How much charge puts NeN¹⁶⁺'s 5gγ level at −4.5?

An electron in ℝ³ has H = −½Δ − λ(10/r_A + 7/r_B) in atomic units, with A and B fixed 0.5 apart. 5gγ is the lowest level with axial angular momentum 4. We enclose the coupling λ at which its energy is −4.5.

Bounds are rounded outwards (lower ones down, upper ones up), and the denominator ⟨P·WP⟩ is rounded down. Gaps come from the printed bounds.

Put ξ = (r_A+r_B)/0.5, η = (r_B−r_A)/0.5 and ψ = (x+iy)⁴e^(−0.75ξ)P(ξ,η), with AB along z. Times 2r_Ar_B, the equation becomes LP = λWP, with W = 8.5ξ + 1.5η ≥ 7 and
LP = −(ξ²−1)(P_ξξ − 1.5P_ξ) − 10ξ(P_ξ − 0.75P) − (1−η²)(P_ηη − 0.5625P) + 10ηP_η.
L is symmetric for the weight [(ξ²−1)(1−η²)]⁴e^(−1.5ξ), under which ξ and η are independent, with ⟨ξ⟩ = 13317/2147, ⟨ξ²⟩ = 90927/2147, ⟨ξ³⟩ = 2036051/6441, ⟨ξ⁴⟩ = 16507921/6441, ⟨η²⟩ = 1/11, ⟨η⁴⟩ = 3/143 and ⟨η⁶⟩ = 1/143.

λ is the lowest eigenvalue of this problem, and Temple's bound needs a floor ρ under the second. The values of 1/λ are the eigenvalues of the attraction relative to −½Δ + 4.5. For one charge Z they are (1/3)Z times 1/5 (once), 1/6, 1/7, …, from hydrogen's levels at m = 4. By Weyl's inequality, the sum's second is at most A's second plus B's first. So 1/λ₂ ≤ (10/3)(1/6) + (7/3)(1/5), and ρ = 45/46 will do. Adding the two top ones already gives λ ≥ 15/17.

L acts as
L(1) = 0.5625 + 7.5ξ − 0.5625η²,
L(η) = 10.5625η + 7.5ξη − 0.5625η³,
L(ξ) = −1.5 − 9.4375ξ + 9ξ² − 0.5625ξη²,
so P = 150 + ξ + 19η has LP = 82.875 + 1115.5625ξ + 200.6875η + 9ξ² + 142.5ξη − 84.375η² − 0.5625ξη² − 10.6875η³ and WP = 1275ξ + 225η + 8.5ξ² + 163ξη + 28.5η².
Then ⟨P·LP⟩/⟨P·WP⟩ ≈ 1.1587394×10⁶/1299469.7, the mean, is between 0.891701 and 0.891702, so λ ≤ 0.891702. The residual f = LP − 0.89WP is
82.875 − 19.1875ξ + 0.4375η + 1.435ξ² − 2.57ξη − 109.74η² − 0.5625ξη² − 10.6875η³.
Averaged over η, f² is about 5468.0 − 2802.4ξ + 579.95ξ² − 55.215ξ³ + 2.0592ξ⁴, and its exact coefficients give ⟨f²⟩ ≤ 471. The variance is at most ⟨f²/W⟩/⟨P·WP⟩, and W ≥ 7 puts that under 471/(7×1299469.7) ≤ 5.18×10⁻⁵. Temple's bound, mean − variance/(ρ − mean), is λ ≥ 0.891701 − 5.18×10⁻⁵/(45/46 − 0.891702) ≥ 0.89110.

Goerisch's device recovers what W ≥ 7 wastes: for any polynomial w, ⟨f²/W⟩ ≤ 2⟨fw⟩ − ⟨Ww²⟩ + ⟨(f−Ww)²⟩/7. From 67.3 at w = 0, the best w of degrees (0,1) in ξ and η gives 39.1 (λ ≥ 0.891353), (1,2) gives 19.5 (λ ≥ 0.891527), (1,4) gives 19.5 (λ ≥ 0.891527), (2,6) gives 12.1 (λ ≥ 0.891593) and (4,8) gives 10.2 (λ ≥ 0.891610).

At w = 0, dropping any term but the 150 from 150 + ξ + 19η leaves [0.8863, 0.8921] without 19η and [0.8907, 0.8918] without ξ.

Lehmann's method maximizes Temple's bound over all P of given degrees in ξ and η, still with ρ = 45/46. The small w has the same degrees as P, and the large w, which the gap refers to, one more in ξ and two more in η. Each row raises whichever degree turns out to help more.
degrees | λ ≥ (small w) | λ ≥ (large w) | λ ≤ | gap/λ | time
(0,0) | 0.8860 | 0.8909 | 0.8921 | 0.13% | 3 ms
(0,1) | 0.89083 | 0.89150 | 0.89175 | 0.028% | 5 ms
(1,1) | 0.891396 | 0.891632 | 0.891698 | 0.0074% | 10 ms
(1,2) | 0.891595 | 0.891657 | 0.891692 | 0.0039% | 20 ms
(2,2) | 0.8916686 | 0.8916809 | 0.8916888 | 0.00089% | 40 ms
(3,2) | 0.8916826 | 0.8916860 | 0.8916884 | 0.00027% | 70 ms
(4,2) | 0.89168591 | 0.89168745 | 0.89168825 | 9.0×10⁻⁵% | 0.1 s
(5,2) | 0.89168682 | 0.89168786 | 0.89168823 | 4.1×10⁻⁵% | 0.2 s

By scaling, charges 10 and 7 at the distance 0.5λ have the energy (−4.5)/λ². By the virial theorem, distance times energy falls as they part, so NeN¹⁶⁺ at 0.5 has 5gγ below (−4.5)/0.891689 ≤ −5.046.